Dipole sum rules for the m = 0 state of planar hydrogen with flux 1/3, and the bounds that they give

In atomic units and the continuum, H = −½∇² − 1/r in the plane, with an Aharonov–Bohm flux at the origin that shifts each angular momentum m to m + 1/3 (with solutions regular there), and ψ is its nodeless state with m = 0, of energy E = −18/25. The operator W = x + iy raises its angular momentum by 1. Let w be the weights of the normalized Wψ on the levels of H, continuum included, and ω their energies above E, in units of 2|E|. From the sums t_k = Σw/ωᵏ, bound this channel's mean excitation energy I, defined by t₋₁ ln I = Σwω ln ω; and X = Σww′/(ω + ω′), this channel's dispersion sum for two such systems. Bounds are rounded outwards. Widths are taken from the printed bounds; other table entries, intermediate steps and diagnostics use unrounded values.

With s = 6r/5, the reduced radial function of Wψ is g = s^(11/6) e⁻ˢ, with the moments ⟨s⁻²⟩ = 9/22, ⟨s⁻¹⟩ = 6/11, ⟨s⟩ = 7/3, ⟨s²⟩ = 119/18 and ⟨s³⟩ = 595/27. In its channel, K = (H − E)/(2|E|) acts as K sʲg = [(j + 1)sʲ⁻¹ − ½j(j + 8/3)sʲ⁻²]g. Its lowest levels are ω₁ = ½(1 − (5/11)²) = 48/121 and ω₂ = ½(1 − (5/17)²) = 132/289, and the continuum starts at ½. Since Kg = g/s, t₋₁ = 6/11 and t₋₂ = 9/22.

Inverse powers stay polynomial (Dalgarno–Lewis). Matching from the top power down gives K⁻¹g = (11/12 + s/2)g, K⁻²g = (671/432 + 61s/72 + s²/6)g and K⁻³g = (48785/15552 + 4435s/2592 + 173s²/432 + s³/24)g. So t₁ = 11/12 + 7/6 = 25/12, t₂ = ‖K⁻¹g‖²/‖g‖² = 121/144 + 77/36 + 119/72 = 667/144, and likewise t₃ = 18481/1728, t₄ = 174817/6912 and t₅ = 45369491/746496. All sums to t₁₈ take 29 ms in exact arithmetic. They are moments in u = 1/ω, which lies between 0 and 121/48. Gauss's rule with k free nodes matches 2k moments, and Radau's, with one more node fixed, matches 2k + 1. If a function's next derivative keeps one sign, so does the error of either.

For I, −ln u has positive even derivatives, so Gauss's rule for the weights wω is too low. Those of −u ln u are negative, so the rule for wω² is too high. One node each gives t₋₁/t₀ = 6/11 ≤ I ≤ t₋₂/t₋₁ = 3/4. Two nodes are the roots of 77/36 − 13u/4 + u² and of 11/9 − 11u/4 + u². They put 0.1925 at 0.9167 and 0.3529 at 2.333 in the first case, and 0.2150 at 0.5574 and 0.1941 at 2.193 in the second.
k | last sum used | lower | upper | width/I
1 | t₀ | 0.545 | 0.750 | 34%
2 | t₂ | 0.595 | 0.617 | 3.6%
3 | t₄ | 0.6033 | 0.6085 | 0.86%
4 | t₆ | 0.6052 | 0.6070 | 0.30%
5 | t₈ | 0.60583 | 0.60660 | 0.13%
6 | t₁₀ | 0.60607 | 0.60645 | 0.063%
The closed-form spectrum gives I = 0.606322 to six digits (uncertified).

For X, the kernel uu′/(u + u′) has negative even derivatives in each variable, so Gauss's rule for w is too high. That for wω, with the kernel u²u′²/(u + u′), is too low. One node each gives 1/(2t₋₁) = 11/12 ≤ X ≤ t₁/2 = 25/24. Two nodes for w are the roots of 17/6 − 43u/12 + u², with 0.2624 at 1.178 and 0.7376 at 2.405. So X ≤ 0.2624²×0.58894 + 2×0.2624×0.7376×0.79070 + 0.7376²×1.2027 ≈ 1.001. For wω they are 0.1925 at 0.9167 and 0.3529 at 2.333.
k | last sum used | lower | upper | width/X
1 | t₁ | 0.91 | 1.05 | 14%
2 | t₃ | 0.9967 | 1.0010 | 0.43%
3 | t₅ | 0.99970 | 0.99986 | 0.016%
4 | t₇ | 0.9998088 | 0.9998160 | 0.00072%
5 | t₉ | 0.99981359 | 0.99981406 | 4.7×10⁻⁵%
The closed-form spectrum gives X = 0.999814 to six digits (uncertified).